A vacancy with 6 nuclei, in a field

An electron spin 1/2 has H = 900 Sᶻ + Σ A S·I (model values, MHz) with 3 × ¹⁴N (I = 1, A = 1) and 3 × ¹¹B (I = 3/2, A = −50). Bound the lowest energy E at M = Sᶻ + Σ Iᶻ = −3, 0 and 6.

Bounds are rounded outwards (lower ones down, upper ones up), and the pieces' minima and the coefficients in Hψ/ψ are rounded down. Gains and percentages come from the printed bounds.

A star of bonds has no sign problem, so by Perron–Frobenius each group's total spin K is maximal in the lowest state, K = (3, 9/2). Give each a piece A S·K + βSᶻ − μm, with m = Sᶻ + Kᶻ. These sum to H − μM if Σβ = 900 + μ, and then E ≥ μM + the sum of their minima. Their lower Breit–Rabi levels are −A/4 − μm − ½√(A²(K+½)² + 2Aβm + β²), or AK/2 ± β/2 − μm in the stretched states m = ±(K+½). With μ = 0, β = (900, 0) gives E ≥ −451.502 − 112.500 = −564.002 at every M.

Barta's bound is E ≥ min Hψ/ψ for any ψ > 0, with the off-diagonal elements made negative. View a group as 2K qubits with n up, and take ψ = Π zⁿ. To the diagonal energy, flip-flops add −Σ|A|z(2K − n)/2 with the electron up, and −Σ|A|n/(2z) with it down.

M = −3. The basis state Sᶻ = −1/2, Kᶻ = (2, −9/2) gives E ≤ −(900 + 1×2 + 50×9/2)/2 = −563.5. With μ = −0.499 the minima are:
  A = 1, β = 904.401, at m = 3/2: −0.25 + 0.7485 − ½√(3.5² + 2713.203 + 904.401²) ≥ −452.455
  A = −50, β = −4.9, at m = −5 (stretched): −112.5 + 2.45 − 2.495 ≥ −112.545
So E ≥ −452.455 − 112.545 + 1.497 = −563.503. With z = (300.7, 0.9804), Hψ/ψ is at least:
  electron up, Σn = 4: −561.69 + 150.85n₁ − 0.49n₂, least at (0, 4): −563.65
  electron down, Σn = 5: −561 − 0.502n₁ − 0.5n₂, least at (5, 0): −563.51
So E ≥ −563.65 by Barta. Diagonalizing 11 states certifies [−563.5027597, −563.5027596], with ⟨Kᶻ⟩ ≈ (2.00, −4.50).

M = 0. The basis state Sᶻ = −1/2, Kᶻ = (3, −5/2) gives E ≤ −(900 + 1×3 + 50×5/2)/2 = −514. With μ = 21 the minima are:
  A = 1, β = 18, at m = 5/2: −0.25 − 52.5 − ½√(3.5² + 90 + 18²) ≥ −63.073
  A = −50, β = 903, at m = −3: 12.5 + 63 − ½√(250² + 270900 + 903²) ≥ −460.413
So E ≥ −63.073 − 460.413 = −523.486. With z = (214.6, 5.312), Hψ/ψ is at least:
  electron up, Σn = 7: −1278 + 107.8n₁ + 107.8n₂, least at (6, 1): −523.4
  electron down, Σn = 8: −561 − 0.503n₁ + 20.293n₂, least at (6, 2): −523.432
So E ≥ −523.432 by Barta. Diagonalizing 14 states certifies [−523.4148, −523.4147], with ⟨Kᶻ⟩ ≈ (3.00, −2.51).

M = 6. The basis state Sᶻ = −1/2, Kᶻ = (3, 7/2) gives E ≤ −(900 + 1×3 − 50×7/2)/2 = −364. With μ = 30 the minima are:
  A = 1, β = 27, at m = 5/2: −0.25 − 75 − ½√(3.5² + 135 + 27²) ≥ −90.051
  A = −50, β = 903, at m = 3: 12.5 − 90 − ½√(250² − 270900 + 903²) ≥ −467.054
So E ≥ −90.051 − 467.054 + 180 = −377.105. With z = (715.1, 15.32), Hψ/ψ is at least:
  electron up, Σn = 13: −5031.3 + 358.05n₁ + 358n₂, least at (4, 9): −377.1
  electron down, Σn = 14: −561 − 0.501n₁ + 23.368n₂, least at (6, 8): −377.062
So E ≥ −377.1 by Barta. Diagonalizing 5 states certifies [−377.0564, −377.0563], with ⟨Kᶻ⟩ ≈ (3.00, 3.48).

Each bound's distance from the upper end of E's enclosure, relative to that end's gain below the basis state. The last two bounds optimize a log ψ that is quadratic in the n's:
M | gain | pieces | Barta | quadratic, lower | quadratic, upper
−3 | 0.0027596 | 8.7% | 5336% | −563.5027597 (<0.01%) | −563.5027596 (<0.01%)
0 | 9.4147 | 0.76% | 0.18% | −523.4174 (0.029%) | −523.4147 (<0.01%)
6 | 13.0563 | 0.37% | 0.33% | −377.0570 (<0.01%) | −377.0563 (<0.01%)